Lower bounds from spin-reflection positivity for an acyclic C₁₂H₁₄ non-Kekulé diradical in the Hubbard model

The molecule is C₁₂H₁₄, with the SMILES [CH2]C(=C)C=C([CH2])C(=C)C=CC=C. Its 12 carbons, numbered in that order, have one π orbital each, and the 11 bonds are 1–2–3, 4–5–6, 7–8, 9–10–11–12, 2–4, 5–7 and 7–9. The Hamiltonian is H = −t Σ hᵢⱼ + U Σ nᵢ↑nᵢ↓, where hᵢⱼ = Σσ (c†ᵢσ cⱼσ + h.c.) hops along a bond. Here t = 1 and U = 2, so energies are in units of t.

E(M) is the lowest energy of this finite lattice model with 12 π electrons and Sᶻ = M, that is, with total spin at least M. We certify these energies and the spin gap.

Bounds are rounded outwards (lower ones down, upper ones up), unless marked ≈. Differences and percentages come from the printed numbers, and errors marked < are rounded up.

Atoms 1, 3, 4, 6, 7, 10 and 12 form one sublattice, against five in the other, and we start from half the difference, M = 1. Exchange particles and holes for the down spins, with a sign on one sublattice. A state becomes a 792×792 matrix W, indexed by the occupations a of seven up electrons and b of seven down holes. H acts as L(W) = TW + WT + D∘W, where T is the spinless hopping, ∘ multiplies entries, and D(a, b) = 14 − 2a·b. The cross term is minus a Gram matrix.

Replacing a Hermitian W by |W| can't raise that term and changes no other, so some lowest state has W₀ ⪰ 0 (Lieb). If W ≻ 0 and L(W) ⪰ eW, then E(1) tr(W₀W) = tr(W₀L(W)) ≥ e tr(W₀W). This matrix form of Barta's bound needs only 792×792 factorizations for 627,264 amplitudes. The Hückel levels are ±2.161, ±1.766, ±1.470, ±0.930, ±0.429 and 0 (twice). W = 1 has L(W) = 2T, so the lowest seven give e ≈ 2×(−6.756) = −13.512. The best determinant found gives −8.29335 and a converged Lanczos vector −8.98813. Errors below are measured from the latter, as shares of the correlation energy between the two, 0.69478.

The matrix exp(−βT) is a projected spin-density-wave state, and multiplying its entries by exp(−gD), a Gutzwiller factor, keeps it positive. With tr W² = 1 and δ = 10⁻⁷ added to the diagonal, the largest e and the Rayleigh quotient bracket E(1) (a dash is below −100):

β | g = 0 | g = 0.05 | g = 0.1 | g = 0.2 | g = 0.3
0.3 | [−10.8, −5.4] | [−11.0, −5.0] | [−11.2, −4.7] | [−11.5, −4.0] | [−11.8, −3.4]
0.5 | [−9.90, −7.1] | [−10.1, −6.8] | [−10.3, −6.5] | [−10.7, −5.9] | [−11.0, −5.1]
0.7 | [−21, −7.8] | [−9.89, −7.8] | [−9.73, −7.6] | [−10.1, −7.1] | [−10.5, −6.3]
1.5 | [–, −8.26] | [−43, −8.49] | [−18.8, −8.63] | [−9.36, −8.61] | [−9.68, −8.25]
3 | [–, −8.09] | [−60, −8.42] | [−30, −8.65] | [−17.4, −8.83] | [−14.7, −8.63]
10 | [–, −8.03] | [–, −8.38] | [−77, −8.63] | [−48, −8.84] | [−36, −8.68]

The best lower bound here, at β = 1.5 and g = 0.2, errs by 54%, and the best upper bound, at β = 10 and g = 0.2, by 21%. The latter state's own lower bound is worse than that of W = 1. Lanczos vectors grown from W = 1 needn't be positive, so δ is tuned for their lower bounds.

steps | least eigenvalue of W | δ | E(1) ≥ | error | E(1) ≤ | error
4 | −0.03 | 0.1 | −11.00 | 290% | −7.153 | 264%
8 | −0.01 | 0.03 | −9.69 | 101% | −8.646 | 49%
12 | −0.02 | 0.3 | −11.33 | 337% | −8.886 | 15%
16 | −0.008 | 0.1 | −11.95 | 426% | −8.976 | 1.7%
24 | −2×10⁻⁴ | 0.003 | −10.81 | 262% | −8.98811 | 0.0029%
32 | −10⁻⁵ | 10⁻⁴ | −9.42 | 62% | −8.98813 | <0.002%

After 95 Lanczos steps, W's eigenvalues begin 0.891, 0.260, 0.182, 0.156 and 0.136, and 40 of the 792 are below 10⁻⁷. With δ = 10⁻¹⁰ it proves −8.98815 ≤ E(1) ≤ −8.98813, in 8.8 s. Other sectors go the same way.

M | size of W | free electrons | E(M) ≥ | E(M) ≤ | E(M) − E(M − 1)
0 | 924 | −13.512 | −8.9882 | −8.9881 | –
1 | 792 | −13.512 | −8.9882 | −8.9881 | [−0.0001, 0.0001]
2 | 495 | −12.654 | −8.4372 | −8.4371 | [0.5509, 0.5511]
3 | 220 | −10.794 | −7.2325 | −7.2324 | [1.2046, 1.2048]
4 | 66 | −7.854 | −5.2272 | −5.2271 | [2.0052, 2.0054]
5 | 12 | −4.322 | −2.8735 | −2.8734 | [2.3536, 2.3538]
6 | 1 | 0.000 | 0.0000 | 0.0000 | [2.8734, 2.8735]

So E(1) belongs to a triplet, no state lies more than 0.0001 below it, and the lowest state of higher spin is 0.5509 to 0.5511 above it, against 0.858 for free electrons.